Weighted cluster bounds for the t–Jz model on the Bernal bilayer of honeycomb lattices at n = 7/8

Spin-½ electrons move on an infinite two-dimensional lattice with sites A, B, C and D in each cell, and the operators c are projected so that no site is doubly occupied. Each cell's bonds, with the far end's cell offset in brackets, are of two types:
  α (in the layers): A–B, C–D, B–A(1,0), D–C(1,0), B–A(0,1), D–C(0,1), with t = 1, Jz = 1.5
  β (between the layers): B–C, with t = 0.25, Jz = 0.09
Coordination numbers are 3 for A and D, and 4 for B and C.

  H = Σ_bonds [−t T_ij + Jz(Sᶻ_i Sᶻ_j − (1/4) n_i n_j)],

with T_ij = Σ_σ (c†_iσ c_jσ + h.c.), n_i = n_i↑ + n_i↓ and S_i the spin at i. There are n = 7/8 electrons per site, or 7/2 per cell, with any magnetization, and e is the ground-state energy per site. How well do clusters of 2 to 10 sites bound e from below?

Bounds are rounded outwards (lower ones down, upper ones up), and levels are rounded down unless marked “about”; a tiny safety margin can shift even round values. Unless stated otherwise, gaps and percentages come from the printed numbers.

Single bonds. Sharing each site's terms equally among its bonds writes H − μ Σ n_i, with μ = 0.9, as a sum of two-site operators h.
  α, 6 per cell (1 = A, 2 = B): h = −T_12 + 1.5 Sᶻ_1 Sᶻ_2 − 0.375 n_1 n_2 − 0.3 n_1 − 0.225 n_2. With N = 0 to 2 electrons the lowest levels are 0, −1.2633 and −1.275.
  β, 1 per cell (1 = B, 2 = C): h = −0.25 T_12 + 0.09 Sᶻ_1 Sᶻ_2 − 0.0225 n_1 n_2 − 0.225(n_1 + n_2). The levels are 0, −0.475 and −0.495.
A cell has ⟨Σ n_i⟩ = 3.5, so e ≥ [6 × (−1.275) − 0.495 + 0.9 × 3.5]/4 ≥ −1.2488.

Upper bounds come from trial states. Uncorrelated sites, filled at random, have energy about −0.4350. A Fermi sea with one fixed spin direction on each site in a tripled cell (a net spin of 0.09 per site, densities that differ by up to 0.47 on equivalent sites) gives e ≤ −1.0233. Separate strips holding 6/7 of the bonds, in matrix-product states of bond dimension 20, give e ≤ −1.0575. Large domains of trial states with densities 1/2 and 1 give e ≤ −1.0757. A gap is the distance from a lower bound to −1.0757, relative to the energy −0.4350 + 1.0757 = 0.6407 gained over the uncorrelated sites.

Anderson's clusters. Averaging a ground state over the lattice's symmetries keeps its energy and gives equivalent terms equal means. The equivalent sites are A ~ D and B ~ C. So if a cluster operator h has the same total coefficient, for each type of term, as one cell of H − μ Σ n_i, then 4e − 3.5μ = ⟨h⟩, which is at least the lowest level λ of h over all sectors of particle number and Sᶻ. Each bound has its own best μ, and a cluster's means refer to a mixture of the lowest states of h with the right density. The table gives the lower bound on e when each total is shared equally, and when the shares are optimized. Sites are named by position, so B10 is site B of cell (1,0).
row | sites | shape | bonds | largest sector | equal weights | optimized | gap | seconds
(a) | A00 B00 C00 | path | 1α 1β | 6 | −1.2637 | −1.2431 | 26% | <0.1
(b) | B00 C00 D00 A01 | path | 2α 1β | 12 | −1.2431 | −1.2431 | 26% | <0.1
(c) | A00 B00 C00 A01 | star | 2α 1β | 12 | −1.2601 | −1.2277 | 24% | <0.1
(d) | B00 C00 D00 A01 A10 | tree | 3α 1β | 30 | −1.2402 | −1.2276 | 24% | 0.2
(e) | A00 B00 C00 A01 A10 | star | 3α 1β | 30 | −1.1734 | −1.1624 | 14% | <0.1
(f) | B00 C00 D00 A01 B01 C01 | 6-ring | 4α 2β | 90 | −1.2330 | −1.2330 | 25% | <0.1
(g) | A00 B00 C00 A01 B01 A10 | tree | 4α 1β | 90 | −1.2036 | −1.1608 | 13% | 0.2
(h) | B00 C00 A01 B01 A10 B10 A11 | 6-ring, one dangling site | 6α 1β | 210 | −1.2012 | −1.1926 | 18% | 0.4
(i) | A01 B01 C01 A02 B10 A11 B11 | tree | 5α 1β | 210 | −1.1724 | −1.1533 | 12% | 0.5
(j) | B00 C00 D00 A01 B01 A10 B10 A11 | 6-ring, two dangling sites | 7α 1β | 560 | −1.2009 | −1.1926 | 18% | 1
(k) | D01 D10 A11 B11 C11 D11 A12 A21 | tree | 6α 1β | 560 | −1.1621 | −1.1621 | 13% | 0.4
(l) | B00 C00 D00 A01 B01 C01 A10 B10 A11 | two 6-rings | 8α 2β | 1680 | −1.2030 | −1.1918 | 18% | 4
(m) | B01 B02 B10 A11 B11 C11 A12 B12 A21 | tree | 7α 1β | 1680 | −1.1626 | −1.1453 | 11% | 2
(n) | B00 C00 D00 A01 B01 C01 A10 B10 C10 A11 | four 6-rings | 9α 3β | 4200 | −1.1945 | −1.1668 | 14% | 11
(o) | B01 D01 B10 D10 A11 B11 C11 D11 A12 A21 | tree | 8α 1β | 4200 | −1.1663 | −1.1532 | 12% | 11
With equal weights (f), (g), (h), (j), (l), (m), (n) and (o) each lose to some smaller cluster. Optimized, (g) with 6 sites beats every equal-weight row. At equal size, optimized (g) beats (f), (i) beats (h), (k) beats (j), (m) beats (l) and (o) beats (n) despite having fewer bonds.

Number the sites as listed, from 1. Row (a) has bonds α 12, β 23. Its optimized weights, at μ = 0.85, round to
  h = −6 T_12 − 0.25 T_23 + 9 Sᶻ_1 Sᶻ_2 + 0.09 Sᶻ_2 Sᶻ_3 − 2.25 n_1 n_2 − 0.0225 n_2 n_3 − 1.7 n_1 − 1.5 n_2 − 0.2 n_3.
With 0, 1, 2, … electrons the lowest levels are about 0.00, −7.60, −7.951, −7.945. The proved minimum gives e ≥ [−7.9507 + 0.85 × 3.5]/4 ≥ −1.2440. A separate certificate, not shown, has less rounded coefficients, and its own minimum over all particle numbers gives −1.2431.

Row (e) has bonds α 12 24 25, β 23. Its optimized weights, at μ = 0.21, round to
  h = −6(T_12 + T_24 + T_25)/3 − 0.25 T_23 + 9(Sᶻ_1 Sᶻ_2 + Sᶻ_2 Sᶻ_4 + Sᶻ_2 Sᶻ_5)/3 + 0.09 Sᶻ_2 Sᶻ_3 − 2.25(n_1 n_2 + n_2 n_4 + n_2 n_5)/3 − 0.0225 n_2 n_3 − 0.42(n_1 + n_4 + n_5)/3 − 0.43 n_2 + 0.01 n_3.
The levels are about 0.00, −3.76, −5.29, −5.384, −5.384, −5.385. The proved minimum gives e ≥ [−5.3851 + 0.21 × 3.5]/4 ≥ −1.1626. A separate certificate with less rounded coefficients gives −1.1624.

Row (g) has bonds α 12 24 26 45, β 23. Its optimized weights, at μ = 0.2, round to
  h = −3.44(T_12 + T_26)/2 − 2.08 T_24 − 0.48 T_45 − 0.25 T_23 + 6.3(Sᶻ_1 Sᶻ_2 + Sᶻ_2 Sᶻ_6)/2 + 2.7 Sᶻ_2 Sᶻ_4 + 0.09 Sᶻ_2 Sᶻ_3 − 0.28(n_1 n_2 + n_2 n_6)/2 − n_2 n_4 − 0.97 n_4 n_5 − 0.0225 n_2 n_3 − 0.71(n_1 + n_6)/2 + 0.31 n_4 − 0.99 n_2 + 0.01 n_3 + 0.58 n_5.
The levels are about 0.00, −3.79, −5.17, −5.336, −5.343, −5.343, −5.345. The proved minimum gives e ≥ [−5.3451 + 0.2 × 3.5]/4 ≥ −1.1613. A separate certificate with less rounded coefficients gives −1.1608.

Row (m) has bonds α 14 27 34 45 57 59 78, β 56. In its certificate, at μ = 0.072, h is the sum over rows of the coefficient times the average of the operators.
operators | equal share | mean at equal shares (uncertified) | optimized coefficient, rounded
T_ij on α bonds, total −6:
  T_14, T_27, T_34, T_78 | 4/7 | 0.24 | −2.081
  T_45, T_57 | 2/7 | 0.13 | −2.993
  T_59 | 1/7 | 0.19 | −0.926
Sᶻ_i Sᶻ_j on α bonds, total 9:
  Sᶻ_1 Sᶻ_4, Sᶻ_2 Sᶻ_7, Sᶻ_3 Sᶻ_4, Sᶻ_7 Sᶻ_8 | 4/7 | −0.18 | 3.065
  Sᶻ_4 Sᶻ_5, Sᶻ_5 Sᶻ_7 | 2/7 | −0.17 | 4.29
  Sᶻ_5 Sᶻ_9 | 1/7 | −0.19 | 1.645
n_i n_j on α bonds, total −2.25:
  n_1 n_4, n_2 n_7, n_3 n_4, n_7 n_8 | 4/7 | 0.75 | −1.36
  n_4 n_5, n_5 n_7 | 2/7 | 0.79 | −0.626
  n_5 n_9 | 1/7 | 0.80 | −0.264
n_i on A and D, total −0.144:
  n_4, n_7 | 2/3 | 0.87 | −0.187
  n_9 | 1/3 | 0.91 | 0.043
n_i on B and C, total −0.144:
  n_1, n_2, n_3, n_8 | 2/3 | 0.87 | 0.544
  n_5 | 1/6 | 0.88 | −0.692
  n_6 | 1/6 | 0.85 | 0.004
The terms that leave no choice add −0.25 T_56 + 0.09 Sᶻ_5 Sᶻ_6 − 0.0225 n_5 n_6.
The levels are about 0.00, −2.80, −3.97, −4.45, −4.66, −4.805, −4.833, −4.833, −4.833, −4.833. The proved minimum gives e ≥ [−4.8332 + 0.072 × 3.5]/4 = −1.1453. Equal weights let ⟨T_14⟩ exceed ⟨T_45⟩ by 0.11, and the optimum brings both to about 0.20.

Reweighting (m) gains 0.0173, or 20% of its gap at equal weights. By the unrounded bounds of separate runs, reweighting only T_ij gives 41% of that gain, only Sᶻ_i Sᶻ_j gives 17%, only n_i n_j gives 10% and only n_i gives 6%. Reweighting all but T_ij gives 79%, all but Sᶻ_i Sᶻ_j gives 83%, all but n_i n_j gives over 99% and all but n_i gives 95%.

The gap 0.0696 of (m) splits among the terms of H by the difference of their uncertified means:
term | coefficient per site | mean in the bound | in the best trial state | part of the gap
T_ij on α bonds | −1.5 | 0.2018 | 0.1306 | 0.107
T_ij on β bonds | −0.0625 | 0.0960 | 0.0291 | 0.004
Sᶻ_i Sᶻ_j on α bonds | 2.25 | −0.1774 | −0.1875 | −0.023
n_i n_j on α bonds | −0.5625 | 0.7645 | 0.7955 | −0.017
Sᶻ_i Sᶻ_j on β bonds | 0.0225 | −0.1408 | −0.1875 | −0.001
n_i n_j on β bonds | −9/1600 | 0.7761 | 0.8121 | −0.0002

Result: −1.1453 ≤ e ≤ −1.0757, a gap of 11%. The lower bound comes from row (m), as worked above. The best single-domain mean-field energy found, −1.0233, is too high by 0.0524 to 0.1220.